Ground-state bootstrap of a pair of quartic oscillators

On the whole of ℝ², with ħ = 1, H = 0.5p_x² + p_y² + V and
  V = 0.1(x⁴ + y⁴) + 0.5(x − y)⁴.
Bound the ground energy E₀ on both sides.

Bounds, including derived ones, are rounded outwards (lower ones down, upper ones up). Widths and growth factors come from the printed numbers, and keep two significant digits.

Expanded, V = 0.6x⁴ − 2x³y + 3x²y² − 2xy³ + 0.6y⁴. The ground state is invariant under (x, y) → (−x, −y). The partial derivatives of V are
  V_x = 2.4x³ − 6x²y + 6xy² − 2y³
  V_y = −2x³ + 6x²y − 6xy² + 2.4y³
Stationarity, ⟨[H, O]⟩ = 0, gives
  O = xp_x: ⟨p_x²⟩ = 2.4⟨x⁴⟩ − 6⟨x³y⟩ + 6⟨x²y²⟩ − 2⟨xy³⟩
  O = yp_y: ⟨p_y²⟩ = −⟨x³y⟩ + 3⟨x²y²⟩ − 3⟨xy³⟩ + 1.2⟨y⁴⟩
  O = 2xp_y − yp_x: −4⟨x⁴⟩ + 9.6⟨x³y⟩ − 6⟨x²y²⟩ − 1.2⟨xy³⟩ + 2⟨y⁴⟩ = 0
So E₀ = ⟨ε⟩, with ε = 1.8x⁴ − 6x³y + 9x²y² − 6xy³ + 1.8y⁴.

Every state has ⟨O†O⟩ ≥ 0, and the ground state also has ⟨O†[H, O]⟩ ≥ 0, as O cannot lower its energy. For O = ∂_x + W, with a polynomial W, these are ⟨P⟩ ≥ 0 and ⟨N⟩ ≥ 0, where
  P = xV_x + W² − W_x, N = ½V_xx − 2WV_x + 0.5W_x² + W_y², and likewise in the other variables, with their own ⟨p²⟩ from above as the first term of P.

From below:
  O = ∂_x + 1.2x − 0.5y: P₁ = 2.4x⁴ − 6x³y + 6x²y² − 2xy³ + 1.44x² − 1.2xy + 0.25y² − 1.2
  O = ∂_y − 0.5x + 0.9y: P₂ = −x³y + 3x²y² − 3xy³ + 1.2y⁴ + 0.25x² − 0.9xy + 0.81y² − 0.9
  ε − 0.5P₁ − P₂ = 0.6x⁴ − 2x³y + 3x²y² − 2xy³ + 0.6y⁴ − 0.97x² + 1.5xy − 0.935y² + 1.5
This equals 1.07 + vᵀGv, where the positive pivots of G's Gaussian elimination show that it is a sum of squares:
  v = (y², xy, x², 1), G = [0.6, −1, 0.58, −0.4675; −1, 1.84, −1, 0.75; 0.58, −1, 0.6, −0.485; −0.4675, 0.75, −0.485, 0.43], pivots ≈ 0.60, 0.17, 0.033, 0.015
Hence E₀ ≥ 1.07.

From above:
  O = ∂_x + 2.4x − 0.4y: N₃ = −11.52x⁴ + 30.72x³y − 33.6x²y² + 14.4xy³ − 1.6y⁴ + 3.6x² − 6xy + 3y² + 3.04
  O = ∂_y − 0.4x + 1.7y: N₄ = −1.6x⁴ + 11.6x³y − 25.2x²y² + 22.32xy³ − 8.16y⁴ + 3x² − 6xy + 3.6y² + 2.97
  −ε − 0.2N₃ − 0.3N₄ = 0.984x⁴ − 3.624x³y + 5.28x²y² − 3.576xy³ + 0.968y⁴ − 1.62x² + 3xy − 1.68y² − 1.499
This equals −2.32 + vᵀGv:
  v = (y², xy, x², 1), G = [0.968, −1.788, 0.965, −0.84; −1.788, 3.35, −1.812, 1.5; 0.965, −1.812, 0.984, −0.81; −0.84, 1.5, −0.81, 0.821], pivots ≈ 0.97, 0.047, 0.0036, 0.030
Hence E₀ ≤ 2.32.

Give weight 1 to x and y and weight 2 to each momentum. Both conditions, for all O up to a total weight, and stationarity, for products of two such O, form a semidefinite program in the moments. Its least and greatest ⟨H⟩ bound E₀, and its duals are checked exactly. The width between the bounds is relative to the zero-point energy, E₀ − min V ≈ 1.48.

constraints | free moments | lower | upper | width | seconds
⟨V⟩ with position moments only | 8 | 0 | none | — | 0.02
weight 2, without ⟨O†[H, O]⟩ ≥ 0 | 7 | 1.11 | none | — | 0.02
weight 2 (8 operators) | 7 | 1.11 | 2.05 | 0.64 | 0.04
weight 3 (16 operators) | 15 | 1.4759 | 1.522 | 0.031 | 0.06
weight 4 (30 operators) | 24 | 1.479256 | 1.47991 | 4.4×10⁻⁴ | 0.2
weight 5 (50 operators) | 39 | 1.47927242 | 1.47927329 | 5.9×10⁻⁷ | 0.6
weight 6 (80 operators) | 55 | 1.47927245 | 1.47927247 | 1.4×10⁻⁸ | 2

Trial states give E₀ ≤ 1.80 (Hartree product) and E₀ ≤ 1.47927246 (44 oscillator states a variable). The bootstrap's upper bound passes the first at weight 3.

With constraints left out at weight 4, each bound's distance from the opposite end of the best interval, [1.47927245, 1.47927246], grows by the factor in brackets:

restriction | lower | upper
momenta appear in no product | 1.4701 (×560) | 2.04 (×880)
⟨O†O⟩ only without momenta | 0.93 (×33000) | 1.564 (×130)
⟨O†[H, O]⟩ ≥ 0 only to weight 3, stationarity kept | 1.4759 (×200) | 1.522 (×67)
⟨O†O⟩ only to weight 3 | 1.4760 (×200) | 1.492 (×20)
no O of weight 4 acts on y | 1.4767 (×160) | 1.518 (×61)

The same constraints bound other means. The further columns are uncertified.

mean of | certified at weight 4 | a loose optimum at weight 2, without ⟨O†[H, O]⟩ ≥ 0 | Hartree product state
x² | [0.45761, 0.45830] | 0.5573 | 0.25
y² | [0.57507, 0.57603] | 0.73 | 0.36
xy | [0.26582, 0.26672] | 0.31 | 0 within 10⁻⁴
x⁴ | [0.5889, 0.5901] | 0.6212 | 0.18
p_x² | [0.75966, 0.76003] | 0.58 | 0.99

The loose optimum has ⟨x⁴⟩/⟨x²⟩² = 2.00, while the true ratio is in [2.803, 2.818]. O = x + 0.45y − 0.03x³ − 0.02x²y − 0.03xy² has zero mean, ⟨O[H, O]⟩ ≤ 0.6191 and ⟨O²⟩ ≥ 0.7197, so E₁ − E₀ ≤ 0.861 (diagonalization gives 0.858). The variance of y is at least 0.575, so the dipole sum rule makes its polarizability at least 2 × 0.575² ≥ 0.661.